A two-dimensional donor in a disc with a magnetic field and a flux line: Temple and Lehmann bounds

In effective atomic units, H = ½(−i∇ + A)² − 1/r acts in the 2D continuum region r < 10, with ψ = 0 at r = 10. The vector potential A_φ = 0.025r + 0.5/r describes a uniform field B = 0.05 and a line of 0.5 flux quanta at the centre. States go as e^(imφ). The wave function is regular at r = 0. Enclose E, the lowest level with m = −2. Levels are counted within that sector.

Bounds, including intermediate ones, are rounded outwards (lower ones down, upper ones up). Gaps and percentages come from the printed numbers.

If E < ρ ≤ E₂, the second level, then (H − E)(H − ρ) ≥ 0. That gives Temple's E ≥ ⟨H⟩ − variance/(ρ − ⟨H⟩) whenever ⟨H⟩ < ρ. Here ½(m/r + A_φ)² = 1.125/r² − 0.0375 + 0.0003125r², so the kinetic energy has angular momentum 3/2. The terms −0.0375 + 0.0003125r² are at least −0.0375. Removing the wall at r = 10 lowers every level, to the Coulomb level n = 3/2 + 3/2 = 3, so E₂ ≥ −1²/(2·3²) − 0.0375 ≥ −0.09306. A share 0.65 of the kinetic energy holds −1/r above its level n = 2, −0.125/0.65. The other 0.35 sees the empty cavity, whose second level exceeds 0.2983, so E₂ ≥ 0.35·0.2983 − 0.125/0.65 − 0.0375 ≥ −0.1255. The tangent 1/r ≤ 1/r² + 1/4 turns the empty cavity's Bessel order 3/2 into 1/2. That function's second positive zero exceeds 6.283, so E₂ ≥ 6.283²/200 − 1/4 − 0.0375 ≥ −0.09012. Rounding down, take ρ = −0.1.

Put r = 10x and write the radial function as r^(3/2) f(x). On 0 < x < 1,
  Hf = [−4x f″ − 16f′ − (80 + 30x − 25x³)f]/(800x).
The measure is x⁴ dx, and f needs f(1) = 0. The first four basis functions are
  f₁ = 1 − x,  Hf₁ = −(2/25)/x + 1/16 + (3/80)x + (1/32)x² − (1/32)x³
  f₂ = x − x²,  Hf₂ = −(1/50)/x − 1/20 + (1/16)x + (3/80)x² + (1/32)x³ − (1/32)x⁴
  f₃ = x² − x³,  Hf₃ = −1/20 − (1/100)x + (1/16)x² + (3/80)x³ + (1/32)x⁴ − (1/32)x⁵
  f₄ = x³ − x⁴,  Hf₄ = −(9/100)x + (1/25)x² + (1/16)x³ + (3/80)x⁴ + (1/32)x⁵ − (1/32)x⁶
i, j | ⟨fᵢ, fⱼ⟩ | ⟨fᵢ, Hfⱼ⟩ | ⟨Hfᵢ, Hfⱼ⟩
1, 1 | 1/105 | −907/1008000 | 40351/221760000
1, 2 | 1/168 | −851/2016000 | 220249/1774080000
2, 2 | 1/252 | −871/5544000 | 19457/183040000
1, 3 | 1/252 | −227/1108800 | ≈1.01963852e-4
2, 3 | 1/360 | −41/1108800 | ≈1.04888020e-4
3, 3 | 1/495 | 577/14414400 | 664843/5765760000
1, 4 | 1/360 | −107/1108800 | ≈9.33304803e-5
2, 4 | 1/495 | 97/4804800 | 1040801/9609600000
3, 4 | 1/660 | 10859/144144000 | ≈1.26384651e-4
4, 4 | 1/858 | 201/2002000 | ≈1.43073959e-4

Alone, f₁ has ⟨H⟩ = −907/9600 ≈ −0.094, which isn't below −0.1, so it gives no lower bound.
The 2×2 secular equation ε² + 0.0176212ε − 0.0155893 ≈ 0 has roots −0.13397 and 0.11636 (rounded up), so E ≤ −0.13397. Lehmann's vector, which maximizes the Temple bound, is near
  f = 4f₁ − 3f₂ = 4 − 7x + 3x²,
  Hf = −(13/50)/x + 2/5 − (3/80)x + (1/80)x² − (7/32)x³ + (3/32)x⁴,
with ⟨H⟩ = −31489/250800 ≈ −0.12555 and variance 0.0038758. Subtracting 0.0038758/0.02555 ≈ 0.152 gives E ≥ −0.278.
The 3×3 secular equation ε³ − 0.374978ε² − 0.0616865ε + 0.00220021 ≈ 0 has roots −0.14690, 0.030480 and 0.49140 (rounded up), so E ≤ −0.14690. Lehmann's vector is near
  f = 9f₁ − 16f₂ + 8f₃ = 9 − 25x + 24x² − 8x³,
  Hf = −(2/5)/x + 77/80 − (297/400)x + (29/160)x² − (77/160)x³ + (3/4)x⁴ − (1/4)x⁵,
with ⟨H⟩ ≈ −0.14346 and variance 0.001897. Subtracting 0.001897/0.04346 ≈ 0.04365 gives E ≥ −0.1872.
The 4×4 secular equation ε⁴ − 1.25945ε³ + 0.142958ε² + 0.0453818ε − 0.00111018 ≈ 0 has roots −0.14941, 0.023117, 0.29458 and 1.0912 (rounded up), so E ≤ −0.14941. Lehmann's vector is near
  f = 19f₁ − 54f₂ + 57f₃ − 21f₄ = 19 − 73x + 111x² − 78x³ + 21x⁴,
  Hf = −(11/25)/x + 83/80 − (537/400)x + (1033/800)x² − (233/160)x³ + (429/160)x⁴ − (39/16)x⁵ + (21/32)x⁶,
with ⟨H⟩ ≈ −0.14896 and variance 4.6734e-4. Subtracting 4.6734e-4/0.04896 ≈ 0.00955 gives E ≥ −0.15851.

More polynomials close the gap, which is given relative to Δ = E₂ − E ≈ 0.173:
functions | Ritz upper | Temple with Ritz's vector | Lehmann lower | gap/Δ | seconds
1 | −0.094 | no bound | no bound | – | 0.002
2 | −0.13 | −0.35 | −0.27 | 0.81 | 0.004
3 | −0.146 | −0.215 | −0.185 | 0.23 | 0.003
4 | −0.1494 | −0.1625 | −0.1577 | 0.048 | 0.005
6 | −0.149693 | −0.149779 | −0.149742 | 2.8e-4 | 0.008
8 | −0.149693926 | −0.149694065 | −0.149693993 | 3.9e-7 | 0.01
11 | −0.1496939265990 | −0.1496939266012 | −0.1496939266000 | 5.8e-12 | 0.02

The lower bound that each floor gives, with four functions (the last is min Hψ/ψ for a polynomial with one node):
floor | ρ | Lehmann
free atom | −0.09306 | −0.15666
shared kinetic energy | −0.1255 | −0.16666
inverse-square tangent | −0.09012 | −0.15629
local energy | 0.023 | −0.15019
At ρ = −0.1, raising the lower bound from −0.1577 to −0.1496939266000 closes 96.5% of the 4-function gap.

The sector's lowest level of H + g/r is concave in g, with slope ⟨1/r⟩. Local-energy bounds put it above −0.146889 at g = 0.01, above −0.152517 at g = −0.01 and below −0.149693 at g = 0. The two chords give 0.2804 ≤ ⟨1/r⟩ ≤ 0.2824.